Exactly solvable pieces for the SU(6) Heisenberg model on a bond-depleted face-centred cubic lattice, J = (1, 3/4, 3/4, 1/4)

SU(6) spins, each with six colours, sit on an infinite face-centred cubic lattice with 1/6 of its bonds removed. Its 3D cell has four sites (A1, A2, B1, B2), and A2(−1,0,0) is A2 shifted by (−1,0,0) cells. Each cell's 20 bonds form four symmetry classes:
class 1, J₁ = 1: A1–A2, A1–A2(−1,0,0), A1–A2(0,1,0), A1–A2(−1,1,0) (making sheets)
class 2, J₂ = 3/4: A1–B1, A1–B1(1,0,0), A1–B1(0,1,0), A1–B1(1,1,0), A2–B2, A2–B2(1,0,0), A2–B2(0,1,0), A2–B2(1,1,0) (making sheets)
class 3, J₃ = 3/4: B1–B2(0,0,−1), B1–B2(−1,0,−1), B1–B2(0,1,−1), B1–B2(−1,1,−1) (making sheets)
class 4, J₄ = 1/4: A1–A1(1,0,0), A1–A1(0,1,0), A2–A2(1,0,0), A2–A2(0,1,0) (making sheets)
H = Σ J Pᵢⱼ counts each bond once, and Pᵢⱼ swaps two sites' colours. Bound the ground-state energy per site, e.

Decimal bounds are rounded outwards (lower ones down, upper ones up). Gaps and percentages come from the printed numbers.

Let pₖ be the mean of ⟨P⟩ over class k. The classes have 1, 2, 1 and 1 bonds per site, so e = p₁ + (3/2)p₂ + (3/4)p₃ + (1/4)p₄. An operator inequality on a small piece, averaged over its symmetry copies, constrains p₁, p₂, p₃ and p₄ in any state. Minimizing e under such constraints gives a lower bound. A piece's sites are numbered as listed. The sum C of all swaps within a set equals Σ (column − row) over the boxes of its Young diagram, which has at most six rows, and subsets' diagrams combine by the Littlewood–Richardson rule. Diagrams are given by row lengths, in the order of the C terms.

Single bonds allow −1 ≤ p₁, p₂, p₃, p₄ ≤ 1, so e ≥ −7/2, with the optimum p = (−1, −1, −1, −1).

Stars.
(a) On the eight-arm star {A1, A2, B1, A2(−1,0,0), A2(0,1,0), B1(1,0,0), B1(0,1,0), A2(−1,1,0), B1(1,1,0)}, P₁₂+P₁₃+P₁₄+P₁₅+P₁₆+P₁₇+P₁₈+P₁₉ = C(1…9) − C(2…9) has minimum −5, at [2³,1³] [2³,1,1] (C = −15, −10), [3,2,1⁴] [3,2,1³] (C = −12, −7) and [4,1⁵] [4,1⁴] (C = −9, −4), and next −4. Its bonds 1–2, 1–4, 1–5, 1–8 (class 1) and 1–3, 1–6, 1–7, 1–9 (class 2) give 4p₁ + 4p₂ ≥ −5, which the last optimum's −8 violates.
(b) The eight-arm star {B1, A1, A1(−1,0,0), A1(0,−1,0), B2(0,0,−1), A1(−1,−1,0), B2(−1,0,−1), B2(0,1,−1), B2(−1,1,−1)} has the levels of (a). Its bonds 1–2, 1–3, 1–4, 1–6 (class 2) and 1–5, 1–7, 1–8, 1–9 (class 3) give 4p₂ + 4p₃ ≥ −5, which the last optimum's −8 violates.
(c) On the twelve-arm star {A1, A2, B1, A1(1,0,0), A1(−1,0,0), A1(0,1,0), A1(0,−1,0), A2(−1,0,0), A2(0,1,0), B1(1,0,0), B1(0,1,0), A2(−1,1,0), B1(1,1,0)}, P₁₂+P₁₃+P₁₄+P₁₅+P₁₆+P₁₇+P₁₈+P₁₉+P₁,₁₀+P₁,₁₁+P₁,₁₂+P₁,₁₃ = C(1…13) − C(2…13) has minimum −5, at [3,3,2³,1] [3,3,2³] (C = −17, −12), [3³,2,1,1] [3³,2,1] (C = −14, −9), [4,2⁴,1] [4,2⁴] (C = −15, −10) and others, and next −4. Its four class-1, four class-2 and four class-4 bonds give 4p₁ + 4p₂ + 4p₄ ≥ −5, which the last optimum's −12 violates.
By p₁ ≥ −1, (a), (b) and (c), e = (1/4)p₁ + (1/8)(4p₁ + 4p₂) + (3/16)(4p₂ + 4p₃) + (1/16)(4p₁ + 4p₂ + 4p₄) ≥ −1/4 − 5/8 − 15/16 − 5/16 = −17/8, now at p = (−1, −1/4, −1, 0).

Simplices gain nothing, as p = (−1, −1/4, −1, 0) still satisfies both inequalities kept for these pieces: 2p₂ + p₄ ≥ −3, from equal weights on the triangle {A1, B1, A1(0,−1,0)}; and 2p₁ + p₄ ≥ −3, from equal weights on the triangle {A1, A2, A1(1,0,0)}.

Complete multipartite pieces gain nothing, as p = (−1, −1/4, −1, 0) still satisfies all 16 inequalities kept for these pieces, which aren't listed here.

Pieces with weighted inner bonds.
(d) On the triangle {A1, A2, A2(−1,0,0)}, 2(P₁₂+P₁₃) − P₂₃ = 2C(1…3) − 3C(2,3) has minimum −3, at [1³] [1,1] (C = −3, −1) and [2,1] [2] (C = 0, 1), and next 3, for example at [2,1] [1,1] (C = 0, −1). Its bonds 1–2, 1–3 (class 1) and 2–3 (class 4), counted with their weights, give 4p₁ − p₄ ≥ −3, which the last optimum's −4 violates.
By (a), (b), (c) and (d), e = (7/64)(4p₁ + 4p₂) + (3/16)(4p₂ + 4p₃) + (5/64)(4p₁ + 4p₂ + 4p₄) + (1/16)(4p₁ − p₄) ≥ −35/64 − 15/16 − 25/64 − 3/16 = −33/16, now at p = (−3/4, −1/2, −3/4, 0).

Trial states give upper bounds.
A group of n sites, antisymmetrized in n colours, has P = −1 inside. Between groups of n and m sites with s colours in common, ⟨P⟩ = s/(nm).
Colour {A1, A2(−1,0,0), B1(1,0,0), B1(0,1,0), B2(0,1,−1)} with 1,2,3,4,5, {A2, A1(0,−1,0), A2(0,−1,0), B2(1,0,0), A1(1,−1,0)} with 1,2,4,5,6 and {B1, B2(0,0,−1)} with 3,6, and repeat by (1,1,0), (1,−2,0) and (0,0,1). Then p₁ = (5 × (−1) + 4 × 4/25 + 3 × 1/5)/12 = −47/150, p₂ = (4 × (−1) + 8 × 1/10 + 9 × 4/25 + 3 × 1/5)/24 = −29/600, p₃ = (3 × (−1) + 6 × 1/10 + 3 × 4/25)/12 = −4/25 and p₄ = (2 × (−1) + 8 × 4/25 + 2 × 1/5)/12 = −2/75, so e ≤ −41/80 = −0.5125.
Colour {A1, B1, B1(1,0,0), B1(0,1,0), B2(0,0,−1), B2(0,1,−1)} with 1,2,3,4,5,6 and {A2, A1(1,0,0), A2(1,0,0), B2(1,0,0), A1(1,−1,0), A2(1,−1,0)} with 1,2,3,4,5,6, and repeat by (1,1,0), (1,−2,0) and (0,0,1). Then p₁ = (5 × (−1) + 7 × 1/6)/12 = −23/72, p₂ = (6 × (−1) + 18 × 1/6)/24 = −1/8, p₃ = (5 × (−1) + 7 × 1/6)/12 = −23/72 and p₄ = (3 × (−1) + 9 × 1/6)/12 = −1/8, so e ≤ −7/9 < −0.7777.
Random colours have e = 7/12, and the second state gains 49/36 on that.

Each row keeps the pieces above it, except in the last column. Gaps run from the exact fractions above to the −7/9 of the second state, relative to that gain.
pieces added | inequalities kept for these pieces (the strongest for each left side) | e ≥ | gap | e ≥ from these and single bonds
single bonds | 8 | −3.5000 | 200% | −3.5000
stars | 28 | −2.1250 | 99% | −2.1250
simplices | 2 | −2.1250 | 99% | −3.5000
complete multipartite pieces | 16 | −2.1250 | 99% | −3.5000
pieces with weighted inner bonds | 179 | −2.0625 | 94% | −3.5000
Of the inequalities kept in all rows together, 219 aren't printed above, as no bound in the table needs them.

So −2.0625 ≤ e ≤ −0.7777. The second state leaves slack 29/9 in (a), 29/9 in (b), 49/18 in (c) and 133/72 in (d). Multiplied by 7/64, 3/16, 5/64 and 1/16, that is 27%, 47%, 17% and 9% of the gap of 185/144. With e ≤ −7/9, single bonds and the lettered inequalities force p₂ ≤ 0.815.

With unweighted pieces alone, the bound depends on the number of colours as follows:
colours | inequalities that decide | e ≥
2 | 4p₁ + 4p₂ ≥ −1 (eight-arm star); 4p₂ + 4p₃ ≥ −1 (eight-arm star); 2p₁ + p₄ ≥ 0 (triangle); 3p₁ + 3p₂ + 2p₄ ≥ 0 (square pyramid) | −21/64
3 | 4p₁ + 4p₂ ≥ −2 (eight-arm star); 4p₁ + 4p₄ ≥ −2 (eight-arm star); 4p₂ + 4p₃ ≥ −2 (eight-arm star) | −7/8
4 | 4p₁ + 4p₂ ≥ −3 (eight-arm star); 4p₁ + 4p₄ ≥ −3 (eight-arm star); 4p₂ + 4p₃ ≥ −3 (eight-arm star) | −21/16
5 | 4p₁ + 4p₂ ≥ −4 (eight-arm star); 4p₁ + 4p₄ ≥ −4 (eight-arm star); 4p₂ + 4p₃ ≥ −4 (eight-arm star) | −7/4
6 | p₁ ≥ −1 (bond); 4p₁ + 4p₂ ≥ −5 (eight-arm star); 4p₂ + 4p₃ ≥ −5 (eight-arm star); 4p₁ + 4p₂ + 4p₄ ≥ −5 (twelve-arm star) | −17/8
8 | p₁ ≥ −1 (bond); 4p₁ + 4p₂ ≥ −7 (eight-arm star); 4p₂ + 4p₃ ≥ −7 (eight-arm star); 4p₁ + 4p₂ + 4p₄ ≥ −7 (twelve-arm star) | −23/8